The best order of 7 unequal screened charges in a linear harmonic trap

7 classical particles move on the x axis: 4 of kind A (charge q = 2, trap energy x²), 2 of kind B (charge q = 4, trap energy 2x²) and 1 of kind C (charge q = 9, trap energy 4.5x²). A pair at distance r adds qq′ exp(−r)/r. Find the order in the ground state, and enclose its energy E₀.

Bounds, including the cost of other orders, are rounded outwards (lower ones down, upper ones up), and the closest rival's energy down and its slack up. Percentages come from the printed bounds.

Clusters first. Write each trap energy as kx²/2. The k total 25, so Lagrange's identity bounds the trap energy below by Σ_pairs kk′r²/50, and each pair can be minimized alone.
pair | number | energy | best r | minimum
AA | 6 | (2/25)r² + 4 exp(−r)/r | 2.112 | 0.5860
AB | 8 | (4/25)r² + 8 exp(−r)/r | 2.112 | 1.1720
AC | 4 | (9/25)r² + 18 exp(−r)/r | 2.112 | 2.6370
BB | 1 | (8/25)r² + 16 exp(−r)/r | 2.112 | 2.3440
BC | 2 | (18/25)r² + 36 exp(−r)/r | 2.112 | 5.2740
So E₀ ≥ 36.33. The sum of a triple's three such pair energies has the minimum (certified as below) AAA 2.283 (×4), ABA 3.573 (×12), ACA 6.602 (×6), ABB 5.849 (×4), ACB 10.482 (×8), BCB 15.533 (×1). Each pair lies in 5 triples, and dividing the total by 5 gives E₀ ≥ 42.88. The 35 clusters of 4, divided by 10, give 50.11. The 21 clusters of 5, divided by 10, give 55.82.

In a fixed order each pair energy is convex in x′ − x, so it lies above its tangent at trial positions, a constant force qq′ e⁻ʳ(1 + r)/r². The particles then decouple. With G the net force on one from the others, minimizing kx²/2 − Gx gives E ≥ E_trial − Σ (kx − G)²/(2k) for that whole order. Take AABCBAA at −3.06, −2.21, −1.3, 0, 1.3, 2.21, 3.06. For each later particle, a row gives the distance, the pair energy and the force on that particle.
A₁ | 0.85, 2.01136, 4.378 | 1.76, 0.78202, 1.226 | 3.06, 0.27581, 0.366 | 4.36, 0.02345, 0.029 | 5.27, 0.0039, 0.005 | 6.12, 0.00144, 0.002
A₂ | 0.91, 3.53867, 7.427 | 2.21, 0.89349, 1.298 | 3.51, 0.06814, 0.088 | 4.42, 0.01089, 0.013 | 5.27, 0.0039, 0.005
B₃ | 1.3, 7.54703, 13.352 | 2.6, 0.45707, 0.633 | 3.51, 0.06814, 0.088 | 4.36, 0.02345, 0.029
C₄ | 1.3, 7.54703, 13.352 | 2.21, 0.89349, 1.298 | 3.06, 0.27581, 0.366
B₅ | 0.91, 3.53867, 7.427 | 1.76, 0.78202, 1.226
A₆ | 0.85, 2.01136, 4.378
particle | G | kx | slack
A₁ | −6.006 | −6.12 | 0.0032
A₂ | −4.453 | −4.42 | 0.00027
B₃ | −5.449 | −5.2 | 0.0078
C₄ | 0 | 0 | 0
B₅ | 5.449 | 5.2 | 0.0078
A₆ | 4.453 | 4.42 | 0.00027
A₇ | 6.006 | 6.12 | 0.0032
The rows' pair energies sum to 3.09798 + 4.51509 + 8.09569 + 8.71633 + 4.32069 + 2.01136, and the trap adds 35.25540. The minimum for AABCBAA is therefore in [65.990, 66.013].

trial for AABCBAA | lower | upper | gap/E₀
equal spacing 1 from −3, matched to the equilibrium | −9 | 71 | 121%
equilibrium rounded to 0.1 | 65.33 | 66.07 | 1.1%
equilibrium rounded to 0.01 | 65.990 | 66.013 | 0.035%
equilibrium rounded to 0.001 | 66.010712 | 66.010747 | 5.3×10⁻⁵%
Measured from the final upper bound, the cluster bounds leave 45%, 35%, 24% and 15%.

The closest rival, AABCABA, taken at −3.06, −2.22, −1.31, −0.01, 1.08, 1.94, 3, has the unbalanced forces −0.036, 0.118, −0.152, 0.099, 0.02, −0.055, −0.024, so it can't go below its energy less its slack, 66.486 − 0.008 = 66.478. Certifying all 54 orders (up to reflection) at their equilibria, in interval arithmetic, took 0.1 s. The table has the lowest 14 and the highest two.
rank | order | spacings | E, at least
1 | AABCBAA | 0.84, 0.91, 1.30, 1.30, 0.91, 0.84 | 66.010743
2 | AABCABA | 0.84, 0.91, 1.30, 1.09, 0.86, 1.06 | 66.485
3 | AAACBBA | 0.84, 0.72, 1.12, 1.28, 1.05, 1.06 | 66.521
4 | AAABCBA | 0.82, 0.70, 0.82, 1.27, 1.37, 1.08 | 66.773
5 | AABBCAA | 0.84, 0.89, 0.99, 1.26, 1.22, 0.87 | 66.830
6 | AABACBA | 0.84, 0.89, 0.81, 1.06, 1.37, 1.08 | 66.930
7 | ABACABA | 1.06, 0.86, 1.09, 1.09, 0.86, 1.06 | 66.964
8 | AACBABA | 0.87, 1.22, 1.26, 0.80, 0.83, 1.05 | 67.46
9 | AACABBA | 0.86, 1.22, 1.05, 0.79, 1.03, 1.06 | 67.53
10 | ABAACBA | 1.05, 0.83, 0.63, 1.05, 1.37, 1.08 | 67.64
11 | AAACBAB | 0.83, 0.72, 1.12, 1.27, 0.84, 0.92 | 67.65
12 | AABCAAB | 0.84, 0.91, 1.30, 1.07, 0.66, 0.91 | 67.69
13 | AAABCAB | 0.82, 0.70, 0.82, 1.26, 1.14, 0.95 | 67.75
14 | AAAACBB | 0.82, 0.69, 0.65, 1.07, 1.31, 1.15 | 67.89
53 | BAAAABC | 0.88, 0.62, 0.59, 0.58, 0.74, 1.28 | 75.27
54 | BBAAAAC | 1.10, 0.77, 0.58, 0.57, 0.59, 1.05 | 75.79
The first equilibrium's energy is at most 66.010744. So 66.010743 ≤ E₀ ≤ 66.010744, and the ground state is AABCBAA. Any inequivalent order costs at least 0.47 more, about 0.71% of E₀.